Coupled CH₃ and CD₃ tops in 1,2-dimethylimidazole

In 1,2-dimethylimidazole (SMILES Cc1nccn1C), top 1 is a CH₃ on N and top 2 a CD₃ on C. Let φᵢ be top i's angle from the potential's minimum, right-handed about the bond that points out to it. With pᵢ = −i∂/∂φᵢ, yᵢ = 1 − cos 3φᵢ and sᵢ = sin 3φᵢ, the model on the torus is, in cm⁻¹,

H = 5.37p₁² + 2.77p₂² + 0.1p₁p₂ + 24y₁ + 176y₂ + 36y₁y₂ − 14s₁s₂.

The potential was fitted to MP2/def2-TZVP energies of relaxed structures (rms error 9 cm⁻¹), and the kinetic terms come from the moments of inertia; the rounded numbers define H. Each pᵢ is conserved modulo 3. Let E(σ₁,σ₂) be the lowest level with pᵢ ≡ σᵢ, and bound E(0,0), E(1,0), E(0,1), E(1,1) and E(1,−1) well enough to order them. All claims are about this model, not about experiment.

Bounds, including derived ones and the separated tops' levels, are rounded outwards (lower ones down, upper ones up), unless marked ≈. The percentage comes from the printed numbers.

First separate the tops, using 0.1p₁p₂ ≥ −0.05(p₁² + p₂²), 36y₁y₂ ≥ 0 and −14s₁s₂ ≥ −7(s₁² + s₂²). Then H ≥ h₁ + h₂, with h₁ = 5.32p₁² + 24y₁ − 7s₁² and h₂ = 2.72p₂² + 176y₂ − 7s₂². Plane waves with a bounded tail give their two lowest levels from below: h₁ has 15.244 and 65.644 for σ = 0, and 18.167 and 46.143 for σ = ±1; h₂ has 43.304 and 127.172 for σ = 0, and 43.304 and 127.162 for σ = ±1. The sum of the two tops' lowest levels bounds a sector's lowest level. The smaller sum with one top excited, β, bounds its next level.

sector | separable bound | β
(0,0) | 58.548 | 108.948
(1,0) | 61.471 | 89.447
(0,1) | 58.548 | 108.948
(1,1) | 61.471 | 89.447
(1,−1) | 61.471 | 89.447

Against the upper bound E(0,0) ≤ 66.2088854 found below, this is 7.66 too low (12% of E(0,0), in 400 ms), whereas the product state closest to the last Ritz vector below gives E(0,0) ≤ 66.40, 0.19 higher. Switching on one coupling at a time (uncertified), 0.1p₁p₂ moves the level by −0.00048 and leaves a slack of 0.44; 36y₁y₂ moves the level by 2.6 and leaves a slack of 2.6; −14s₁s₂ moves the level by −0.14 and leaves a slack of 4.7.

In waves with pᵢ = σᵢ + 3kᵢ, the diagonal is the kinetic energy plus 236, and the elements for a step in (p₁, p₂) are −30 for ±(3, 0), −106 for ±(0, 3), 12.5 for ±(3, 3) and 5.5 for ±(3, −3). Keep |kᵢ| ≤ M. The Ritz vector's mean and variance, evaluated exactly, go into Temple's inequality with β. In the table it first beats the separable bound at M = 3, where it is 66.334 − 64.125/(108.948 − 66.334) ≈ 64.83 for E(0,0). Differences between sectors are taken before the levels' bounds are rounded.

M | E(0,0) | E(1,0) − E(0,0) | E(0,1) − E(0,0) | E(1,1) − E(1,−1) | time
1 | [−119, 88] | no bound | [−228, 208] | no bound | 9 ms
2 | [50, 69] | [−36, 21] | [−21, 20] | [−46, 46] | 20 ms
3 | [64.8, 66.4] | [−0.5, 4.0] | [−2.1, 1.6] | [−4.2, 4.1] | 30 ms
4 | [66.156, 66.213] | [2.31, 2.48] | [−0.10, 0.06] | [−0.19, 0.18] | 50 ms
5 | [66.2079, 66.2090] | [2.4197, 2.4226] | [−0.0021, 0.0013] | [−0.0040, 0.0038] | 80 ms
6 | [66.208875, 66.208886] | [2.4214, 2.4216] | [0.000109, 0.000147] | [−4.7×10⁻⁵, 4.2×10⁻⁵] | 100 ms
7 | [66.2088852, 66.2088854] | [2.4215, 2.4216] | [0.00013544, 0.00013570] | [−6.4×10⁻⁷, −0.5×10⁻⁷] | 100 ms
8 | [66.2088853, 66.2088854] | [2.4215, 2.4216] | [0.00013562, 0.00013563] | [−3.252×10⁻⁷, −3.227×10⁻⁷] | 200 ms
9 | [66.2088853, 66.2088854] | [2.4215, 2.4216] | [0.00013562, 0.00013563] | [−3.2388×10⁻⁷, −3.2386×10⁻⁷] | 300 ms

The sign of E(1,0) − E(0,0) is fixed at M = 4, the sign of E(0,1) − E(0,0) is fixed at M = 6 and the sign of E(1,1) − E(1,−1) is fixed at M = 7. The last row's bounds also put E(1,0) − E(0,1) in [2.4213, 2.4214] and E(1,1) − E(1,0) in [0.00014697, 0.00014698], so the order in 1,2-dimethylimidazole is E(0,0) < E(0,1) < E(1,0) < E(1,1) < E(1,−1). The splitting E(1,0) − E(0,0) is 72.594 to 72.598 GHz. For independent tops the splittings would add; here the mean of E(1,±1) departs from that by an amount in [1.15×10⁻⁵, 1.16×10⁻⁵]. Alone, and uncertified, 0.1p₁p₂ would make E(1,1) − E(1,−1) equal to 4.2×10⁻⁶, and −14s₁s₂ to 9.6×10⁻⁹.

Gaps and ratios use the printed bounds unless stated. Intermediate decimals and uncertified values are each rounded from full precision. The conclusions use the row M = 9.